Critical couplings of the parabolic well in two dimensions, from Birman–Schwinger traces

In the continuum in two dimensions, H = −∇² − g v(r) (ħ = 1, mass ½), with v(r) = 1 − r² for r < 1 and v = 0 beyond. Bound states with |m| = 1 appear at couplings g₁ < g₂ < …. Bound the first two from the sums Tₙ = Σⱼ gⱼ⁻ⁿ, then repeat for |m| = 2 and for |m| = 3.

Bounds are rounded outwards (lower ones down, upper ones up). Percentages come from the printed numbers.

At zero energy the radial function is r f, with f″ + 3f′/r = −g v f and f(0) = 1. It joins 1/r at r = 1 when the Jost function D(g) = f(1) + f′(1)/2 vanishes. In f = Σ(−g)ⁿfₙ, with f₀ = 1, the step from v fₙ to fₙ₊₁ turns r^p into r^(p+2)/((p + 2)(p + 4)). With D = Σ(−g)ⁿdₙ, so that dₙ₊₁ = ∫₀¹ r v fₙ dr/2:

v f₀ = 1 − r²
f₁ = r²/8 − r⁴/24
d₁ = 1/4 − 1/8 = 1/8 = 0.125
v f₁ = r²/8 − r⁴/6 + r⁶/24
f₂ = r⁴/192 − r⁶/288 + r⁸/1920
d₂ = 1/64 − 1/72 + 1/384 = 5/1152 ≈ 0.004340278
v f₂ = r⁴/192 − 5r⁶/576 + 23r⁸/5760 − r¹⁰/1920
f₃ = r⁶/9216 − r⁸/9216 + 23r¹⁰/691200 − r¹²/322560
d₃ = 1/2304 − 5/9216 + 23/115200 − 1/46080 = 1/14400 ≈ 0.00006944444
v f₃ = r⁶/9216 − r⁸/4608 + 49r¹⁰/345600 − 11r¹²/302400 + r¹⁴/322560
f₄ = r⁸/737280 − r¹⁰/552960 + 7r¹²/8294400 − 11r¹⁴/67737600 + r¹⁶/92897280
d₄ = 1/147456 − 1/92160 + 49/8294400 − 11/8467200 + 1/10321920 = 2069/3251404800 ≈ 6.363403×10⁻⁷
d₅ = 883/234101145600, d₆ ≈ 1.563572×10⁻¹¹

Decimals are shown rounded, and later steps use unrounded values. D is the determinant Π(1 − g/gⱼ) of a positive kernel, so T₁ = d₁, T₂ = d₁T₁ − 2d₂, and so on by Newton's identities:

T₂ = 1/64 − 5/576 = 1/144 ≈ 0.006944444
T₃ = 1/1152 − 5/9216 + 1/4800 = 41/76800 ≈ 0.0005338542
T₄ = 41/614400 − 5/165888 + 1/115200 − 2069/812851200 = 3473/81285120 ≈ 0.00004272615
T₅ ≈ 3.445263×10⁻⁶, T₆ ≈ 2.782464×10⁻⁷

Positivity means Tₙ^(−1/n) < g₁ < Tₙ₋₁/Tₙ. By Bonferroni's inequalities, the first zero of D cut off at order n is a lower bound for odd n and an upper one for even n. A validated node count gives 12.3766758 < g₁ < 12.3766759, and brackets give each printed bound's relative error, from the middle of that interval.

n | Tₙ^(−1/n) | Tₙ₋₁/Tₙ | zero at order n
1 | 8.0 (35%) | none | 8.0 (35%)
2 | 12.00 (3.0%) | 18.0 (45%) | none
3 | 12.327 (0.40%) | 13.01 (5.1%) | 12.09 (2.3%)
4 | 12.3687 (0.064%) | 12.50 (1.0%) | 12.401 (0.20%)
5 | 12.3752 (0.012%) | 12.402 (0.20%) | 12.3754 (0.010%)
6 | 12.37642 (0.0021%) | 12.3821 (0.044%) | 12.376722 (0.00037%)

Four traces also define a 2×2 Ritz problem, (T₁ − gT₂)(T₃ − gT₄) = (T₂ − gT₃)², or g² − 139.5026g + 1580.522 = 0. Its roots G₁ ≈ 12.4388 and G₂ ≈ 127.06 give g₁ ≤ 12.439, 2.0 times closer than T₃/T₄, and g₂ ≤ 127.1. Taking G₂⁻⁴ ≈ 3.84×10⁻⁹ out of T₄ raises that trace's bound from 12.36877 to g₁ ≥ 12.36904, which removes 3.4% of its error. Taking G₁⁻² ≈ 0.0064631 out of T₂ gives g₂ ≥ 45.5, which is 18% below the node count's g₂ ≈ 55.524.

For |m| = 2, the divisor is (p + 2)(p + 6) and D = f(1) + f′(1)/4:
v f₀ = 1 − r²
f₁ = r²/12 − r⁴/32
d₁ = 1/8 − 1/16 = 1/16 = 0.0625
v f₁ = r²/12 − 11r⁴/96 + r⁶/32
f₂ = r⁴/384 − 11r⁶/5760 + r⁸/3072
d₂ = 1/192 − 11/2304 + 1/1024 = 13/9216 ≈ 0.001410590
v f₂ = r⁴/384 − 13r⁶/2880 + 103r⁸/46080 − r¹⁰/3072
f₃ = r⁶/23040 − 13r⁸/276480 + 103r¹⁰/6451200 − r¹²/589824
d₃ = 1/9216 − 13/92160 + 103/1843200 − 1/147456 = 61/3686400 ≈ 0.00001654731
d₄ ≈ 1.190855×10⁻⁷
T₂ = 1/256 − 13/4608 = 5/4608 ≈ 0.001085069
T₃ = 5/73728 − 13/147456 + 61/1228800 = 3/102400 ≈ 0.00002929688
T₄ = 3/1638400 − 65/42467328 + 61/58982400 − 49561/104044953600 = 17861/20808990720 ≈ 8.583309×10⁻⁷
Then g² − 299.2334g + 8949.387 = 0, so 32.85 ≤ g₁ ≤ 33.71 and, from T₂, 69.8 ≤ g₂ ≤ 266.

For |m| = 3, the divisor is (p + 2)(p + 8) and D = f(1) + f′(1)/6:
v f₀ = 1 − r²
f₁ = r²/16 − r⁴/40
d₁ = 1/12 − 1/24 = 1/24 ≈ 0.04166667
v f₁ = r²/16 − 7r⁴/80 + r⁶/40
f₂ = r⁴/640 − 7r⁶/5760 + r⁸/4480
d₂ = 1/384 − 7/2880 + 1/1920 = 1/1440 ≈ 0.0006944444
v f₂ = r⁴/640 − r⁶/360 + 29r⁸/20160 − r¹⁰/4480
f₃ = r⁶/46080 − r⁸/40320 + 29r¹⁰/3225600 − r¹²/967680
d₃ = 1/23040 − 1/17280 + 29/1209600 − 1/322560 = 31/4838400 ≈ 6.407077×10⁻⁶
d₄ = 41/1083801600
T₂ = 1/576 − 1/720 = 1/2880 ≈ 0.0003472222
T₃ = 1/69120 − 1/34560 + 31/1612800 = 23/4838400 ≈ 4.753638×10⁻⁶
T₄ = 23/116121600 − 1/4147200 + 31/116121600 − 41/270950400 = 59/812851200 ≈ 7.258401×10⁻⁸
Then g² − (32160/61)g + 1814400/61 = 0, so 60.92 ≤ g₁ ≤ 64.3 and, from T₃, 100 ≤ g₂ ≤ 463.

In these two cases node counts give g₁ ≈ 32.993 and 61.585, and g₂ ≈ 93.027 and 138.29, so g₂/g₁ goes from 4.49 to 2.82 and 2.25. Bargmann's 1/T₁ now falls short of g₁ by 52% and 61%, and T₂^(−1/2) by 8.0% and 13%. These intervals don't order the second |m| = 1 level and the first |m| = 3 level, which the node count puts at g ≈ 55.524 and 61.585.